A Landau-level droplet of ten spin-polarized fermions at L = 89 with second-level Coulomb repulsion: bounds from smaller clusters

Ten spin-polarized fermions in the plane are restricted to one Landau level, with orbitals of angular momentum 0, 1, 2, … and total angular momentum L = 89, which leaves 29,292 states. A pair of relative angular momentum m (odd) has the energy V_m = [(2m − 1)!!/(2m)!!] (8m − 3)(8m − 11)/[16(2m − 1)(2m − 3)], which is 1/r in the n = 1 level, scaled. Bound the least interaction energy E.

Bounds are rounded outwards (lower ones down, upper ones up), the certificate's constant down, and the first term of each S(x) up. Gaps come from the printed numbers.

The energy is Σ V_m n_m, where n_m ≥ 0 is the mean number of pairs with that m, so conditions on the n_m bound it from below. The m of the 45 pairs sum to 10/2 times the part of L that isn't in the centre of mass, so Σ m n_m ≤ 10·89/2 = 445, a mean m ≤ 89/9. The optimum, on the convex hull of V_m, is n₉ = 25 and n₁₁ = 20, with V₉ ≈ 0.1913 and V₁₁ ≈ 0.1724, so E ≥ 25·0.1913 + 20·0.1724 → 8.23.

The guiding-centre structure factor at wave number √x is a mean square. Averaged over directions, that says S(x) = 5 exp(x/2) + Σ n_m L_m(x) ≥ 0, with Laguerre's L_m. With the first term rounded up, that optimum has S(0.4) ≈ 6.11 + 25·(−0.492) + 20·(−0.445) ≈ −15.1. Imposing it at 19 points up to x = 5 gives 10.19, at n₁ ≈ 4.08, n₅ ≈ 20.36, n₇ ≈ 0.484, n₁₁ ≈ 4.79, n₁₇ ≈ 3.69 and n₁₉ ≈ 11.60 (rounded afterwards). The rounded certificate is V_m ≥ 0.3796 − 0.0127 m + 0.0174 L_m(0.3) + 0.157 L_m(0.4) + 0.0192 L_m(1.2) + 0.000233 L_m(4) for m = 1, 3, …, 89, so E ≥ 45·0.3796 − 0.0127·445 − 0.0174·5.81 − 0.157·6.11 − 0.0192·9.12 − 0.000233·36.95 ≥ 10.18. The unrounded certificate, which isn't printed, proves the stronger 10.19.

Clusters give another bound. Let e_k(M) be the least energy of k particles with angular momentum M. Any k of the ten have the same energy per pair as the whole, and a mean internal M ≤ 89(k − 1)/9, so the lower convex hull of e_k over all M ≤ 89 bounds that energy. Only M near the mean are listed, but the hull also takes in the others, bounded by diagonalization or by the hull for k − 1.
k = 3, mean M ≤ 178/9: for M = 15 to 24, e₃ ≥ 0.6518, 0.6518, 0.6419, 0.5885, 0.5885, 0.5809, 0.5409, 0.5409, 0.5348, 0.5034. The hull rests on M = 18 and 21, so E ≥ (45/3)·[(11/27)·0.5885 + (16/27)·0.5409] ≥ 8.40.
k = 4, mean M ≤ 89/3: for M = 25 to 34, e₄ ≥ 1.3693, 1.2803, 1.2803, 1.2626, 1.2495, 1.1779, 1.1779, 1.1636, 1.1516, 1.0976. The hull rests on M = 26 and 30, so E ≥ (45/6)·[(1/12)·1.2803 + (11/12)·1.1779] ≥ 8.89.

From above, the best single configuration, in the orbitals 0, 5, 7, 8, 9, 10, 11, 12, 13, 14, has n₁, n₃, …, n₁₅ ≈ 5.80, 5.96, 6.16, 4.65, 3.15, 2.78, 3.05, 3.09 and, from all its unrounded n_m, E ≤ 10.82. Diagonalization gives 4.46, 6.07, 7.16, 5.48, 4.00, 3.12, 2.63, 2.34 and E ≤ 10.60.
bound | largest matrix | E ≥ | gap/10.60 | time
pairs | 1 | 8.23 | 22% | –
pairs and S(x) | 1 | 10.19 | 3.9% | 0.1 s
k = 3 | 48 | 8.40 | 21% | 10 ms
k = 4 | 441 | 8.89 | 16% | 0.2 s

For L = 86 to 91, the best of these methods, rerun at each L, put E in [10.39, 10.77], [10.33, 10.71], [10.26, 10.66], [10.19, 10.60], [10.13, 10.54], [10.08, 10.48].